Frustrating spins 1/2 on an offset stack of two triangles

All 6 sites have spin s = 1/2. H = Σ J Sᵢ·Sⱼ over 9 bonds:
J = 3 on 1–2, 2–3, 4–5, 5–6
J = 1 on 2–4, 3–5
J = x on 1–3, 3–4, 4–6
As x rises from 0, bound the first point x* at which the ground state's total spin changes.

Bounds are rounded outwards (lower ones down, upper ones up), and the intercepts and slopes of the states' lines are rounded up. Percentages come from the printed bounds.

Write H = A + xB. For x ≤ 0, Lieb–Mattis applies to the sublattices {1,3,4,6} and {2,5}, of spins 4×1/2 = 2 and 2×1/2 = 1, so S = 1. Let E be the lowest energy with S = 1, and F that of the other 3 sectors. Certified diagonalization (<0.1 s) gives, at x = 0:
S | multiplets | energy ≥ | slope ⟨B⟩ ≤
0 | 5 | −5.722 | 0.271
1 | 9 | −6.221 | 0.685
2 | 5 | −1.803 | 0.736
3 | 1 | 3.499 | 0.751

Split B into solvable pieces, with S(…) summing spins:
  0.5 S₃·S(1,4) ≥ −0.5×(1/2)×(1 + 1) = −0.5; likewise S₄·S(3,6)
  0.5 S₁·S₃ ≥ −0.5×(1/2)×(1/2 + 1) = −0.375; likewise S₄·S₆
Pairs in several pieces get their full J: 2×0.5 = 1 on 1–3, 3–4 (and pairs equivalent by symmetry). So B ≥ −2×0.5 − 2×0.375 = −1.75. By Weyl, F ≥ −5.722 − 1.75x while E's state at x = 0 gives E ≤ −6.22 + 0.685x, so x* ≥ 0.498/2.435 ≥ 0.204.

E and F are concave, so they lie above their chords and below their states' lines ⟨A⟩ + x⟨B⟩. The spin holds while one of E's lines is under F's chords, and has changed once one of F's lines is under E's chords. A coarse scan first finds the spin changed at x = 1, so start there.
x = 1: E ≥ −5.548 with line −6.203 + 0.657x, and F ≥ −5.572 (S = 0) with line −5.514 − 0.057x.
  −6.203 + 0.657x minus F's chord is −0.481 at 0 and 0.026 at 1, so x* ≥ 1×0.481/0.507 ≥ 0.948.
  −5.514 − 0.057x minus E's chord is 0.707 at 0 and −0.023 at 1, so x* ≤ 1×0.707/0.73 ≤ 0.969.
x = 0.96: E ≥ −5.5737 with line −6.2054 + 0.6582x, and F ≥ −5.5702 (S = 0) with line −5.5391 − 0.0322x.
  [0, 0.96] is safe: at worst, at 0.96, −5.573 < −5.571.
  −6.2054 + 0.6582x minus F's chord is −0.003328 at 0.96 and 0.0248 at 1, so x* ≥ 0.96 + 0.04×0.003328/0.028128 ≥ 0.9647.
  −5.5391 − 0.0322x minus E's chord is 0.003688 at 0.96 and −0.0233 at 1, so x* ≤ 0.96 + 0.04×0.003688/0.026988 ≤ 0.9655.

So 0.9647 ≤ x* ≤ 0.9655. The width is 0.083% of the lower end, and Weyl's bound reached 21% of that end. To first order in x, S = 0 would cross at (−5.722 + 6.221)/(0.685 − 0.271) ≈ 1.21. Classical spins start to cant near 1.11. Further diagonalization finds a ground state with S = 0 at x = 0.968, 1, 1.5, 2, 3, 5 and 10.